Weighted clusters for the transverse-field Ising ferromagnet on a five-coordinated tetragonal net, J = (−0.8, −1), h = 2

Spins 1/2 with Pauli matrices X, Y, Z sit on an infinite five-coordinated tetragonal net. Its 3D cell has four sites (A1 to A4), and A3(0,0,1) is A3 shifted by (0,0,1) cells. Each cell's ten bonds form two symmetry classes:
class 1, J₁ = −0.8: A1–A3, A1–A3(0,0,1), A1–A4, A1–A4(1,0,0), A2–A3, A2–A3(0,1,0), A2–A4, A2–A4(1,1,−1) (making a connected net)
class 2, J₂ = −1: A1–A2, A3–A4(1,0,−1) (making dimers)
H = Σ J ZᵢZⱼ − h Σ Xᵢ counts each bond once, with h = 2. Bound the ground-state energy per site, e.

Bounds are rounded outwards (lower ones down, upper ones up). Gaps and percentages come from the printed numbers.

Let z₁, z₂ be the means of ⟨ZZ⟩ over each class and x that of ⟨X⟩ over the sites. Then e = −1.6 z₁ − 0.5 z₂ − 2x. A site's X term anticommutes with its half of its bonds, of norm 2.1. Their squares add, so e ≥ −√(2² + 2.1²) ≥ −2.9000.

Any state bounds e from above. These repeat a unit along the given cell vectors, perhaps with commuting or disjoint gates on top, so that interval arithmetic can evaluate them on the infinite lattice.
optimized unit | repeated by | e ≤
four unentangled spins | (1,0,0) (0,1,0) (0,0,1) | −2.5761
four spins with 10 commuting gates exp(−iθSᶻSᶻ), one a bond, in local axes | (1,0,0) (0,1,0) (0,0,1) | −2.5833
one 16-site cluster | (1,2,−1) (1,0,1) (1,0,−1) | −2.5810
one 16-site cluster joined by four 4-site gates | (1,2,−2) (1,0,0) (1,0,−2) | −2.5837

For Anderson's cluster bound, spread one cell's total couplings, −6.4 for z₁, −2 for z₂ and −8 for x, over the matching terms in a cluster, to make an operator W. Averaged over its symmetry copies, ⟨W⟩ = 4e in the ground state, so e ≥ λ/4 for its lowest eigenvalue λ. The weights can be tuned, and other terms added with weights that cancel over equivalent places, since neither changes that average. These are five of 46 clusters tried with tuned weights, each the best trade-off of bound and simplicity in its size range, except II, picked as a weaker contrast:
I, a class-1 bond with three of its seven neighbours: A1, A3, A2, A4(1,0,−1), A2(0,−1,0)
II, A1 with two of its five neighbours and two further sites: A1, A3, A4, A3(−1,0,1), A4(1,0,−1)
III, A1 with its five neighbours and one further site: A1, A2, A3(0,0,1), A4(1,0,0), A2(0,−1,1), A3, A4
IV, a class-2 bond with its six neighbours: A1, A2, A3, A4, A3(0,1,0), A3(0,0,1), A4(1,0,0), A4(1,1,−1)
V, a class-2 bond with its six neighbours and two further sites: A1, A2, A3, A4, A3(−1,0,1), A4(1,0,−1), A3(0,1,0), A3(0,0,1), A4(1,0,0), A4(1,1,−1)

The table has certified lower bounds on e, with the number of free weights in brackets. The gap is from a row's best bound to the best trial state's energy, relative to that energy's magnitude, 2.5837.
cluster | sites | bonds by class | equal weights | tuned weights | added pair terms | added three-site terms | gap | seconds
I | 5 | 4+2 | −2.6795 | −2.6282 (8) | −2.6280 (19) | −2.6280 (37) | 1.7% | 0.2
II | 5 | 2+2 | −2.8317 | −2.6558 (2) | none free | none free | 2.8% | 0.1
III | 7 | 8+2 | −2.6524 | −2.6008 (8) | −2.5979 (19) | −2.5975 (43) | 0.53% | 1
IV | 8 | 8+3 | −2.6654 | −2.5952 (4) | −2.5933 (8) | −2.5932 (13) | 0.37% | 0.8
V | 10 | 8+5 | −2.7456 | −2.5905 (6) | −2.5886 (15) | −2.5883 (32) | 0.18% | 3
On V, tuned weights close 96% of the gap from −2.7456, added pair terms 1.2% and added three-site terms 0.19%.

Number the sites of IV from 1 to 8. Each row's terms share its weight evenly.
for | terms | equal weight | mean in a ground state of that W | tuned weight
z₁ | 1–3, 1–4, 2–3, 2–4 | −3.2 | 0.754 | −3.2
z₁ | 1–6, 1–7, 2–5, 2–8 | −3.2 | 0.701 | −3.2
z₂ | 1–2 | −2/3 | 0.846 | −1.9
z₂ | 5–8, 6–7 | −4/3 | 0.613 | −0.1
x | 1, 2 | −2 | 0.378 | −5
x | 3, 4 | −2 | 0.597 | −1.5
x | 5, 6, 7, 8 | −4 | 0.668 | −1.5
Equal weights let x be 0.378 on site 1 but 0.668 on the equivalent site 5. Tuning gives these two terms the weights −2.5 and −0.38, and both means become 0.524 in a mixture of the tuned W's lowest states. With these rounded weights, interval Cholesky factorization proves W ≥ −10.3807, so e ≥ −2.5952.

That optimum still tells apart operators that the lattice makes equivalent. Added terms equalize the set below, the best of up to four tried, using one of the four further free weights.
added terms | mean beforehand | weight
Y₁Y₂ | −0.085 | −0.37
Y₅Y₈, Y₆Y₇ | −0.064 | 0.37
The seven earlier weights are now −2.92, −3.48, −3.15, 1.15, −6.21, −1.35, −0.44. With this rounding, W ≥ −10.3760, so e ≥ −2.5940, a gain of 0.0012. The table's −2.5933 comes from a separate certificate, with all eight free weights tuned to seven decimals.

The best lower bound is the table's entry for V with added three-site terms, whose certificate isn't printed. So −2.5883 ≤ e ≤ −2.5837, which is 0.0076 to 0.0122 below the unentangled state's −2.5761. Quantum Monte Carlo on 864 sites at temperature 1/10 gives an uncertified −2.5840 ± 0.0005.
uncertified mean | optimum of cluster V | best trial state | difference × coefficient in e
z₁ | 0.7470 | 0.7609 | −0.0222
z₂ | 0.7494 | 0.7642 | −0.0074
x | 0.5092 | 0.4921 | 0.0342
The last column adds up to 0.0046, which is cluster V's gap.

Retuning cluster V, without added terms, at other values of h gives these bounds, beside its uncertified means:
h | e ≥ | z₁ | z₂ | x
0.5 | −2.1299 | 0.99 | 0.99 | 0.12
1 | −2.2197 | 0.94 | 0.94 | 0.24
1.5 | −2.3715 | 0.87 | 0.87 | 0.37
2.5 | −2.8888 | 0.56 | 0.56 | 0.68
3 | −3.2685 | 0.38 | 0.38 | 0.82
4 | −4.1619 | 0.20 | 0.20 | 0.94
Used as a trial state at another h, the original ground state has energy e + (−x)(h − 2), which can't be below that row's bound. Since e ≤ −2.5837, h = 2.5 gives x ≤ (−2.8888 + 2.5837)/(−0.5) ≤ 0.611 and h = 1.5 gives x ≥ (−2.3715 + 2.5837)/0.5 ≥ 0.424.